A local average in the three-state Potts ferromagnet in a field on the cubic net of linked octahedra

The infinite cubic net of linked octahedra has sites A to F in each cell (x,y,z). The bonds are A–B, A–C, A–D, A–E, A–F(0,0,−1), B–C, B–D, B–E(0,−1,0), B–F, C–D(−1,0,0), C–E, C–F, D–E, D–F, E–F and their translates, where a bare letter means cell 0. Each site has a colour a, b or c. δᵢⱼ is 1 for equal colours, uᵢ is 1 for colour a, and both are otherwise 0. The Boltzmann weight has a factor (5/3)^δᵢⱼ for each bond and (3/4)^uᵢ for each site. Bound ⟨uᵢ⟩ on site F, averaged over the lattice's symmetries, in any periodic Gibbs state.

Bounds are rounded outwards (lower ones down, upper ones up), and the gaps between them come from the printed numbers.

Averaging over lattice symmetries and exchanging b and c keeps a state Gibbs. In a Gibbs state any finite set of free sites has Boltzmann probabilities given its boundary (the Dobrushin–Lanford–Ruelle equations), but the boundary's distribution is unknown. So any quantity's average lies between its least and greatest conditional mean, and terms that average to zero by symmetry may be added to it first. The tables give these conditional means, with one boundary state for each distinct row of means, and in each ⟨X⟩ is the wanted average.

Let site 0 = A be free, with the boundary 1 = B, 2 = C, 3 = D, 4 = E, 5 = F(0,0,−1). Take X = u₀ and Y = (u₁ + u₂ + u₃ + u₄ + u₅)/5. By symmetry ⟨X⟩ = ⟨Y⟩.
boundary | odds a:b:c | X | Y | X + (3/5)(X − Y) | X + (20/7)(X − Y)
aaaaa | 3125:324:324 | 0.8283 | 1 | 0.725 | 0.338
aaaab | 625:180:108 | 625/913 | 4/5 | 0.615 | 2267/6391
aaabb | 125:100:36 | 125/261 | 3/5 | 0.406 | 0.133
aaabc | 25:12:12 | 25/49 | 3/5 | 0.456 | 0.254
aabbb | 225:500:108 | 225/833 | 2/5 | 0.192 | −0.101
aabbc | 15:20:12 | 15/47 | 2/5 | 0.271 | 0.088
abbbb | 405:2500:324 | 0.125426 | 1/5 | 0.08068 | −0.088
abbbc | 27:100:36 | 27/163 | 1/5 | 0.145 | 0.067
abbcc | 9:20:20 | 9/49 | 1/5 | 0.174 | 0.137
bbbbb | 729:12500:972 | 0.0513 | 0 | 0.082 | 0.198
bbbbc | 243:2500:540 | 0.074 | 0 | 0.118 | 0.285
bbbcc | 81:500:300 | 81/881 | 0 | 0.147 | 0.3546
X + (3/5)(X − Y) is least at abbbb, so ⟨X⟩ ≥ 0.0806. X + (20/7)(X − Y) is greatest at aaaab, so ⟨X⟩ ≤ 2267/6391.

Using every such identity gives a linear program for the boundary states' probabilities. Each row below adds one set of free sites, which replaces any that it contains. Gaps are relative to |⟨uᵢ⟩ − 1/3|, the distance from random states, which is 0.167 at the Monte Carlo estimate ⟨uᵢ⟩ ≈ 0.166.
region added | unknowns | ⟨uᵢ⟩ ≥ | ⟨uᵢ⟩ ≤ | gap | time
each single site | 34 | 0.104 | 0.332 | 137% | 0.01 s
A, B | 140 | 0.138 | 0.225 | 52% | 0.03 s
F(0,0,−1), A | 439 | 0.140 | 0.225 | 51% | 0.1 s
A, B, C | 384 | 0.140 | 0.225 | 51% | 0.1 s
A, B, E | 548 | 0.144 | 0.200 | 34% | 0.5 s
A, B, E, F | 452 | 0.144 | 0.199 | 33% | 0.3 s
A, B, C, D, E | 396 | 0.144 | 0.198 | 32% | 0.7 s
A, B, C, D, E, F | 331 | 0.144 | 0.198 | 32% | 0.3 s

In row 2, the range is [0.057, 0.800] from one region and its own symmetries alone, [0.090, 0.336] with identities between single sites and [0.124, 0.246] with those between pairs. With the weight (5/3)^(δᵢⱼ) changed to w^(δᵢⱼ), row 2 gives [0.250, 0.253] at w = 6/5, [0.228, 0.240] at w = 4/3, [0.012, 0.706] at w = 5/2 and [0.0008, 0.994] at w = 4.